A donor in an oblate valley and a magnetic field

The masses along x, y and z are 1, 1 and 0.5. In effective atomic units H = ½(p_x + A_x)² + ½(p_y + A_y)² + p_z² − 1/r, with A = ½(−y, x, 0) for a field B = 1. Enclose E, the lowest level with L_z = m = 0 and even parity under z → −z, in the 3D continuum.

Bounds are rounded outwards (lower ones down, upper ones up). Gaps and percentages come from the printed numbers.

Without the attraction the spectrum starts at E₀ = 0.5, the lowest Landau level.

Lowering every inverse mass to 1 and dropping the harmonic term leaves a Coulomb level with n = 1, so E ≥ −1/(2·1·1²) ≥ −0.5000. From above, the trial function e^(−λr) with nℓ = 1s has ⟨H⟩ = (2/3)λ² − λ + 0.25/λ², and λ = 1.1 gives E ≤ −0.0867.

To prove E ≥ ε, show that H − ε has no negative eigenvalue. For a share t of the kinetic energy, write H − ε = [t(p² + λ²)/2 − 1/r] + W. The bracket is diagonal in the Sturmians, which are Coulomb functions with the common exponent λ and ⟨1/r⟩ = 1. Its entries are tλn − 1, with n = radial nodes + ℓ + 1, so only the first few are negative. W is a sum of squares ‖Xψ‖². Projecting each Xψ on a few Sturmians can only lower it, and leaves a finite matrix (Bazley–Fox).

Take t = 1, λ = 0.76 and ε = −0.2889, so that W = 0.125(x² + y²) + 0.5p_z² + 0.0001. Drop the last term, which is positive. Let c₁ to c₈ be ψ's coefficients on (nℓ) = 1s, 2s, 3s, 3d, 4s, 4d, 5s, 5d. The bracket is nonnegative on all others, and on these it gives
  −0.24c₁² + 0.52c₂² + 1.28c₃² + 1.28c₄² + 2.04c₅² + 2.04c₆² + 2.8c₇² + 2.8c₈².
Projected on n ≤ 3, the term in x² + y² adds
  0.5695(c₁ − (3√2/2)c₂ + √3 c₃ − (√6/2)c₄ − (1/2)c₅ + (1/2)c₆)²
  + 1.424(c₂ − √6 c₃ + (2√3/5)c₄ + (3√2/2)c₅ − (9√2/10)c₆ − (√10/5)c₇ + (√7/5)c₈)².
The term in p_z² adds
  0.1140(c₁ + (√2/3)c₂ − (√3/3)c₃ − (2√6/3)c₄ − (1/3)c₅ − (2/3)c₆)²
  + 0.1267(c₂ − (√2/2)c₅ − √2 c₆)².
The sum has the diagonal 0.444, 4.66, 11.6, 3.12, 8.67, 4.79, 3.37, 3.20. Eliminating c₈ down to c₁ gives the pivots 3.20, 3.30, 4.20, 5.09, 2.35, 3.17, 1.64, 0.0034. With no negative pivots, E ≥ −0.2889.

Now every square is projected on n ≤ N + 1 and ℓ ≤ max ℓ + 1. The upper bound is Rayleigh–Ritz's on n ≤ N, with its own λ, and both are checked in interval arithmetic.
N | max ℓ | functions | λ | t | lower | upper | gap/binding | seconds, given λ
1 | 0 | 1 | 1.4 | 0.52 | −0.285 | −0.08 | 0.30 | 0.03
2 | 1 | 2 | 1.6 | 0.41 | −0.247 | −0.111 | 0.20 | 0.03
3 | 2 | 4 | 1.7 | 0.36 | −0.206 | −0.1821 | 0.035 | 0.03
5 | 4 | 9 | 2 | 0.27 | −0.1944 | −0.1888 | 0.0081 | 0.02
7 | 6 | 16 | 2.5 | 0.19 | −0.1916 | −0.18986 | 0.0025 | 0.03
10 | 9 | 30 | 3 | 0.13 | −0.19065 | −0.190034 | 8.9e-4 | 0.04
14 | 13 | 56 | 3 | 0.13 | −0.19026 | −0.190059 | 2.9e-4 | 0.04
20 | 17 | 108 | 4 | 0.081 | −0.190114 | −0.1900621 | 7.5e-5 | 0.05
28 | 21 | 198 | 5 | 0.053 | −0.190079 | −0.1900625 | 2.4e-5 | 0.07
40 | 27 | 378 | 6 | 0.037 | −0.1900673 | −0.1900626 | 6.8e-6 | 0.2
55 | 35 | 684 | 8 | 0.021 | −0.1900641 | −0.1900626 | 2.2e-6 | 0.7
The binding energy obeys 0.6900626 ≤ E₀ − E ≤ 0.6900641, and relative gaps use its lower end. The earlier lower bounds fall short of the best upper one by 45% (heaviest mass) and 14% (the worked projection).

At N = 28 and ε = −0.190079, W = 0.4735|p_x − ip_y − ½i(x − iy)|² + 0.006625(x² + y²) + 0.9735p_z² + 0.001079. Without the term in |p_x − ip_y − ½i(x − iy)|², the bound is −1.5; without x² + y², the bound is −0.1983; without p_z², the bound is −0.96.

Keeping only the lowest angular momenta, at N = 28 and the same λ, with t searched afresh:
max ℓ | its weight in ψ at N = 55 (uncertified) | lower | upper
0 | 0.9427 | −0.216 | −0.115
2 | 0.0534 | −0.1917 | −0.1835
4 | 0.0035 | −0.19023 | −0.18931
6 | 3.2e-4 | −0.190096 | −0.18996
8 | 3.5e-5 | −0.190081 | −0.190046

The best Ritz function's moments (uncertified), with the first trial's in brackets, are ⟨1/r⟩ ≈ 0.988 (1.10), ⟨x² + y²⟩ ≈ 1.22 (1.65), ⟨z²⟩ ≈ 1.60 (0.826), ⟨p_x² + p_y²⟩ ≈ 0.897 (0.807) and ⟨p_z²⟩ ≈ 0.197 (0.403).

Other levels, bounded the same way:
sector | level | lower | upper | level − E ≥ | ≤
m = 0, odd in z | 1 | 0.33131 | 0.33133 | 0.52137 | 0.52140
m = −1, even in z | 1 | 0.09655 | 0.09656 | 0.28661 | 0.28663
m = −1, odd in z | 1 | 0.35663 | 0.35675 | 0.54669 | 0.54682

The sector's lowest level of H + gp_z² is concave in g, and its slope is the mean ⟨p_z²⟩. So the chords between lower bounds at ±g and E ≤ −0.1900626 enclose that mean.
g | lower at g | lower at −g | mean ≥ | ≤
0.3 | −0.1390663 | −0.2616509 | 0.169 | 0.239
0.03 | −0.1842436 | −0.1960808 | 0.1939 | 0.2007
0.003 | −0.1894734 | −0.1906567 | 0.1964 | 0.1981